Is there a gap in a qutrit chain with the moves 00 ↔ 12 and 02 ↔ 20?

Each site of an infinite chain has the states |0⟩, |1⟩, |2⟩, and H = Σhᵢ, where hᵢ acts on 2 consecutive sites as P₁ + 2P₂ + P₃, with orthogonal projectors on
P₁: |00⟩ − 3|12⟩
P₂: |02⟩ + 3|20⟩
P₃: |22⟩
Bound Δ, the infimum of the positive spectrum over all finite defects and domain walls between zero-energy states.

All bounds are rounded outwards (lower ones down, upper ones up). The percentage width comes from the printed bounds.

The moves conserve the count N(1) − N(2). Up to period 3, the repeating patterns on which no term acts are 1, 01 and 011.

Upper bounds. H maps a finite defect in such patterns only to other shapes and positions of it, and any positive level among these is at least Δ. A search of hundreds of defects for low levels gave these examples:
- …111 2 111… and …111 00 111… form a closed class, which stays in place. On it 10H = [[9,−3], [−3,1]]. Here there is 1 zero mode, and the next level is 1.
- …111 02 111…, …111 20 111…, …111 000 111… and …111 012 111… form a closed class, which stays in place. On it 10H = [[2,6,0,0], [6,27,−3,0], [0,−3,2,−3], [0,0,−3,9]]. Here there is 1 zero mode, and the next level is at most 0.1248, a root of 100x³ − 400x² + 337x − 36.
- …111 22 111… belongs to a closed class of 9 shapes, which stays in place. Here the lowest level is at most 0.0194382.

On 3 sites, h₁+h₂ splits the strings on which it acts into connected classes:
000 012 102 120: [[2,−3,0,−3], [−3,9,0,0], [0,0,2,6], [−3,0,6,27]]/10, characteristic polynomial x(100x³ − 400x² + 337x − 36), eigenvalues 0, 0.125, 1.01, 2.87
001 121 (and 1 more with this spectrum): [[1,−3], [−3,9]]/10, eigenvalues 0, 1
002 020 122 200 212: [[3,6,−3,0,0], [6,20,0,6,0], [−3,0,19,0,0], [0,6,0,19,−3], [0,0,0,−3,9]]/10, characteristic polynomial 2500x⁵ − 17500x⁴ + 43850x³ − 46550x² + 18024x − 729, eigenvalues 0.0456, 0.800, 1.53, 1.96, …
021 201: [[1,3], [3,9]]/5, eigenvalues 0, 2
022 202 220: [[6,3,0], [3,10,3], [0,3,14]]/5, characteristic polynomial (x − 2)(25x² − 100x + 66), eigenvalues (10 − √34)/5, 2, (10 + √34)/5
221: 1
222: 2

Lower bounds. Let εₘ be the least nonzero level of m consecutive terms with open ends. Terms more than 1 apart commute, so their products are ≥ 0, and ‖h‖ ≤ 2. Squaring the block and adding its translates, as Knabe did, then gives Δ ≥ (mεₘ − 2)/(m − 1), which no length below makes positive. More flexibly, a semidefinite program makes Σᵢⱼhᵢhⱼ/(m − |i − j|) − γΣhᵢ/m + Y⊗1 − 1⊗Y ≥ 0 on the block, where Y acts on the excited states of m − 1 terms, within each class of strings that they connect. Over all translates Y cancels and only distant products are missing, so H² ≥ γH and Δ ≥ γ.
m | largest matrix | εₘ ≥ | in the class of | unknowns in Y | γ | seconds
2 | 5 | 0.0455 | 002 | 3 | fails (≈ −0.37) | 0.02
3 | 12 | 0.0194 | 0000 | 32 | fails (≈ −0.14) | 0.03
4 | 30 | 0.0194 | 00001 | 223 | 0.0170 | 0.2
5 | 76 | 0.0194 | 000010 | 1479 | 0.0194381 | 1
6 | 196 | 0.0194 | 0000100 | – | not run | 0.5

What mattered at m = 5. Each version of that inequality is limited by a worst block state (uncertified), whose products at distance 0, 1, … add up to about the best γ, in units of its energy. With Y = 0 it has 14, 22, 33, 24, 7% of its energy on successive terms (averaged over degenerate states), whereas Y forces equal shares.
version | % of its energy in the leading parts of h | products by distance | γ
Y = 0 | P₁: 60, P₂: 38, P₃: 2 | 1.379, −1.711, 0.029, ≈0, ≈0 | none
no products beyond distance 1 | P₁: 64, P₂: 34, P₃: 2 | 1.340, −1.364 | none
full | P₁: 61, P₂: 27, P₃: 12 | 1.2719, −1.2706, 0.0181, ≈0, ≈0 | 0.0194381

So 0.0194381 ≤ Δ ≤ 0.0194382, a width of under 0.001% of the upper bound.